Weighted cluster bounds for the periodic Anderson model on the strained honeycomb lattice at n = 2

Spin-½ electrons move on an infinite two-dimensional lattice with sites A and B in each cell. Each site i also has a second orbital, labelled i′. Each cell's bonds, with the far end's cell offset in brackets, are of two types:
  α (zigzag chains): B–A(1,0), B–A(0,1), with t = 1
  β (between chains): A–B, with t = 0.7
Each site has three bonds.

  H = −Σ_bonds t T_ij + Σ_sites [U₂ d_i′ − v T_ii′],

with T_ij = Σ_σ (c†_iσ c_jσ + h.c.), n_i = n_i↑ + n_i↓ and d_i = n_i↑ n_i↓. Here U₂ = 4 and v = 1. There are n = 2 electrons per site, or 4 per cell, and e is the ground-state energy per site. How well do clusters of 2 to 4 sites, and stars, bound e from below?

Bounds are rounded outwards (lower ones down, upper ones up), and levels are rounded down unless marked “about”. Unless stated otherwise, gaps and percentages come from the printed numbers.

Single bonds. Sharing each site's terms equally among its bonds writes H − μ Σ (n_i + n_i′), with μ = 1, as a sum of two-site operators h.
  α, 2 per cell: h = −T_12 − (1/3)(T_11′ + T_22′) + (4/3)(d_1′ + d_2′) − (1/3)(n_1 + n_1′ + n_2 + n_2′). With N = 0 to 8 electrons the lowest levels are 0, −5/6 − (1/6)√13 ≥ −1.4343, −2.8657, −3.2751, −3.5248, −3.0957, −2.3285, −5/6 − (1/6)√5 ≥ −1.2061 and 0.
  β, 1 per cell: h = −0.7 T_12 − (1/3)(T_11′ + T_22′) + (4/3)(d_1′ + d_2′) − (1/3)(n_1 + n_1′ + n_2 + n_2′). The levels are 0, −7/6, −2.3265, −2.7585, −3.0113, −2.7750, −2.2177, −41/60 − (1/60)√761 ≥ −1.1432 and 0.
A cell has ⟨Σ (n_i + n_i′)⟩ = 4, so e ≥ [2 × (−3.5248) − 3.0113 + 1 × 4]/2 ≥ −3.0305.

Stars. Give each site its own terms, with μ = 0.5, and half of each of its bonds. Its neighbours then enter through a single orbital 2, with hopping ½√(Σt²).
  Σt² = 2 × 1² + 0.7², so h = −√0.6225 T_12 − T_11′ + 4 d_1′ − 0.5(n_1 + n_1′), with lowest levels 0, −1.6998, −3.2012, −3.2144, −2.9469, −1.7452 and 2 for N = 0 to 6.
So e ≥ [2 × (−3.2144) + 0.5 × 4]/2 = −2.2144.

Upper bounds come from trial states. Uncorrelated sites, filled at random so as to minimize just the on-site terms, have energy about −1.6039. A Hartree–Fock state (local spins up to 0.33 per orbital, hardly any net spin) gives e ≤ −1.9847. Separate strips holding 5/6 of the bonds, in matrix-product states of bond dimension 120, give e ≤ −2.0497. A gap is the distance from a lower bound to −2.0497, relative to the energy −1.6039 + 2.0497 = 0.4458 gained over the uncorrelated sites.

Anderson's clusters. Averaging a ground state over the lattice's symmetries keeps its energy and gives equivalent terms equal means. All sites are equivalent. So if a cluster operator h has the same total coefficient, for each type of term, as one cell of H − μ Σ (n_i + n_i′), then 2e − 4μ = ⟨h⟩, which is at least the lowest level λ of h over all sectors of particle number and Sᶻ. Each bound has its own best μ, and a cluster's means refer to a mixture of the lowest states of h with the right density. The table gives the lower bound on e when each total is shared equally, and when the shares are optimized. Sites are named by position, so B10 is site B of cell (1,0).
row | sites | shape | bonds | largest sector | equal weights | optimized | gap | seconds
(a) | A00 B00 A01 | path | 1α 1β | 400 | −2.8221 | −2.5741 | 118% | 1
(b) | A00 B00 A01 A10 | star | 2α 1β | 4900 | −2.4824 | −2.2132 | 37% | 16

Number the sites as listed, from 1. Row (a) has bonds α 23, β 12. In its certificate, at μ = 0.84, h is the sum over rows of the coefficient times the average of the operators.
operators | equal share | mean at equal shares (uncertified) | optimized coefficient, rounded
T_ii′, total −2:
  T_11′ | 1/3 | 1.65 | 0
  T_22′ | 1/3 | 0.64 | −1.6
  T_33′ | 1/3 | 0.70 | −0.4
d_i′, total 8:
  d_1′ | 1/3 | 0.03 | 0
  d_2′ | 1/3 | 0.02 | 6.42
  d_3′ | 1/3 | 0.02 | 1.58
n_i, total −1.68:
  n_1 | 1/3 | 1.36 | 0.02
  n_2 | 1/3 | 1.05 | −1.03
  n_3 | 1/3 | 1.09 | −0.67
n_i′, total −1.68:
  n_1′ | 1/3 | 0.63 | 0
  n_2′ | 1/3 | 0.94 | −1.26
  n_3′ | 1/3 | 0.93 | −0.42
The terms that leave no choice add −2 T_23 − 0.7 T_12.
With 0, 1, 2, … electrons the lowest levels are about 0.00, −3.62, −7.11, −7.99, −8.495, −8.508, −8.509, −8.509, −8.509, −7.82, −6.57, −4.31, 1.28. The proved minimum gives e ≥ [−8.5088 + 0.84 × 4]/2 = −2.5744. A separate certificate, not shown, has less rounded coefficients, and its own minimum over all particle numbers gives −2.5741. Equal weights let ⟨T_11′⟩ exceed ⟨T_22′⟩ by 1.01, and the optimum brings both to about 0.93.

Reweighting (a) gains 0.2480, or 32% of its gap at equal weights. By the unrounded bounds of separate runs, reweighting only T_ii′ gives 59% of that gain, only n_i with n_i′ gives 25% and only d_i′ gives 1%. Reweighting all but T_ii′ gives 37%, all but n_i with n_i′ gives 64% and all but d_i′ gives 80%.

The gap 0.5244 of (a) splits among the terms of H by the difference of their uncertified means:
term | coefficient per site | mean in the bound | in the best trial state | part of the gap
T_ii′ | −1 | 0.9336 | 1.3710 | −0.4374
T_ij on α bonds | −1 | 1.4889 | 0.7363 | 0.7526
T_ij on β bonds | −0.35 | 0.7269 | 0.2432 | 0.1693
d_i′ | 4 | 0.0257 | 0.0357 | 0.0400
These approximate parts add up to 0.5245.

Result: −2.2132 ≤ e ≤ −2.0497, a gap of 37%. The lower bound comes from row (b), by a separate certificate that is not shown. The best mean-field energy found, −1.9847, is too high by 0.0650 to 0.2285.